Model of an ion on its second red and first blue sidebands: which of two sectors lies lower

A doublet (σz = ±1, σ₊ = σ₋† = |↑⟩⟨↓|) couples to an untruncated oscillator a. In units of a's quantum,
H = a†a + 0.5σz + 0.25(a²σ₊ + a†²σ₋) + 0.4(a†σ₊ + aσ₋).
E₁ is the lowest energy among the states that H connects to |0,↓⟩ (no quanta), and E₂ the same for |0,↑⟩. Enclose E₂ − E₁.

Bounds are rounded outwards (lower ones down, upper ones up), and pivots are rounded down. Gaps come from the printed numbers.

First sector. a²σ₊ annihilates |0,↓⟩, and a†σ₊ and a†²σ₋ alternately generate |0,↓⟩, |1,↑⟩, |3,↓⟩, |4,↑⟩, |6,↓⟩, …. In this chain d(n) = ⟨n|H|n⟩ and β(n) = ⟨n−1|H|n⟩², counting sites from 0.
|3j,↓⟩: d(2j) = 3j − 0.5, β(2j) = 0.0625(3j)(3j−1).
|3j+1,↑⟩: d(2j+1) = (3j+1) + 0.5 = 3j + 1.5, β(2j+1) = 0.16(3j+1).
Thus d = −0.5, 1.5, 2.5, 4.5, 5.5, 7.5, 8.5, 10.5, … and β = 0, 0.16, 0.375, 0.64, 1.875, 1.12, 4.5, 1.6, ….

Second sector. aσ₋ annihilates |0,↑⟩, and a†²σ₋ and a†σ₊ alternately generate |0,↑⟩, |2,↓⟩, |3,↑⟩, |5,↓⟩, |6,↑⟩, ….
|3j,↑⟩: d(2j) = 3j + 0.5, β(2j) = 0.16(3j).
|3j+2,↓⟩: d(2j+1) = (3j+2) − 0.5 = 3j + 1.5, β(2j+1) = 0.0625(3j+2)(3j+1).
Thus d = 0.5, 1.5, 3.5, 4.5, 6.5, 7.5, 9.5, 10.5, … and β = 0, 0.125, 0.48, 1.25, 0.96, 3.5, 1.44, 6.875, ….

In the first sector, ψ = (20, −4, 1) has Σψ² = 417 and Σdψ² = −200 + 24 + 2.5 = −173.5, and the links subtract 2(80√0.16 + 4√0.375) ≥ 68.89, so ⟨H⟩ ≤ (−173.5 − 68.89)/417 ≤ −0.581. For any weight q > 0, a link can lower the energy by at most qψ(n)² + (β/q)ψ(n−1)², by a completed square. So H ≥ diag R, with R(n) = d(n) − q(n) − β(n+1)/q(n+1) and q(0) = 0. In the second sector, q(2j) = 0.625(3j) and q(2j+1) = 0.625(3j+2) give
R(2j) = 3j + 0.5 − 0.625(3j) − 0.1(3j+1) = 0.825j + 0.4,
R(2j+1) = 3j + 1.5 − 0.625(3j+2) − 0.256 = 1.125j − 0.006.
Beyond site 3, R(n) ≥ R(4) = 2.05 ≥ x = 0.368, so there the pivots of H − x, eliminated inwards by p(n) = d(n) − x − β(n+1)/p(n+1), are at least q(n). From q(4) = 3.75, rounding down:
p(3): 4.132 − 0.96/3.75 → 3.876
p(2): 3.132 − 1.25/3.876 → 2.809
p(1): 1.132 − 0.48/2.809 → 0.961
p(0): 0.132 − 0.125/0.961 → 0.001
All are positive, so E₂ ≥ 0.368 > −0.581 ≥ E₁.

Conversely, for E₂, ψ = (50, −18, 5, −1) has Σψ² = 2850 and Σdψ² = 1250 + 486 + 87.5 + 4.5 = 1828, and the links subtract 2(900√0.125 + 90√0.48 + 5√1.25) ≥ 772.2, so ⟨H⟩ ≤ (1828 − 772.2)/2850 ≤ 0.371. For E₁, q(2j) = 0.625(3j) and q(2j+1) = 0.625(3j+1) give
R(2j) = 3j − 0.5 − 0.625(3j) − 0.256 = 1.125j − 0.756,
R(2j+1) = 3j + 1.5 − 0.625(3j+1) − 0.1(3j+2) = 0.825j + 0.675.
Beyond site 3, R(n) ≥ R(4) = 1.494 ≥ x = −0.583, and from q(4) = 3.75:
p(3): 5.083 − 1.875/3.75 → 4.583
p(2): 3.083 − 0.64/4.583 → 2.943
p(1): 2.083 − 0.375/2.943 → 1.955
p(0): 0.083 − 0.16/1.955 → 0.001
Hence 0.949 ≤ E₂ − E₁ ≤ 0.371 + 0.583 = 0.954.

With more digits, and the two gaps' sum relative to the splitting of about 0.952:
last site kept | E₁ | E₂ | both gaps/splitting | decided | time
1 | [−0.5849, −0.5770] | [0.358, 0.388] | 0.040 | yes | 6 ms
2 | [−0.58208, −0.58163] | [0.3691, 0.3718] | 0.0033 | yes | 7 ms
3 | [−0.581867, −0.581842] | [0.36970, 0.36985] | 1.8e-4 | yes | 7 ms
4 | [−0.58185708, −0.58185641] | [0.369748, 0.369760] | 1.3e-5 | yes | 6 ms
So 0.951604 ≤ E₂ − E₁ ≤ 0.951618 from the last row, against 1 without the coupling. The last row's upper states have ⟨a†a⟩ ≈ 0.0455 and ⟨σz⟩ ≈ −0.920, against ⟨a†a⟩ ≈ 0.262 and ⟨σz⟩ ≈ 0.762 (uncertified).

With the couplings scaled by λ:
λ | E₂ − E₁
0.25 | [0.997, 0.998]
0.5 | [0.988, 0.989]
0.75 | [0.973, 0.974]
1 | [0.951, 0.952]
1.25 | [0.920, 0.921]
1.5 | [0.876, 0.877]
2 | [0.726, 0.727]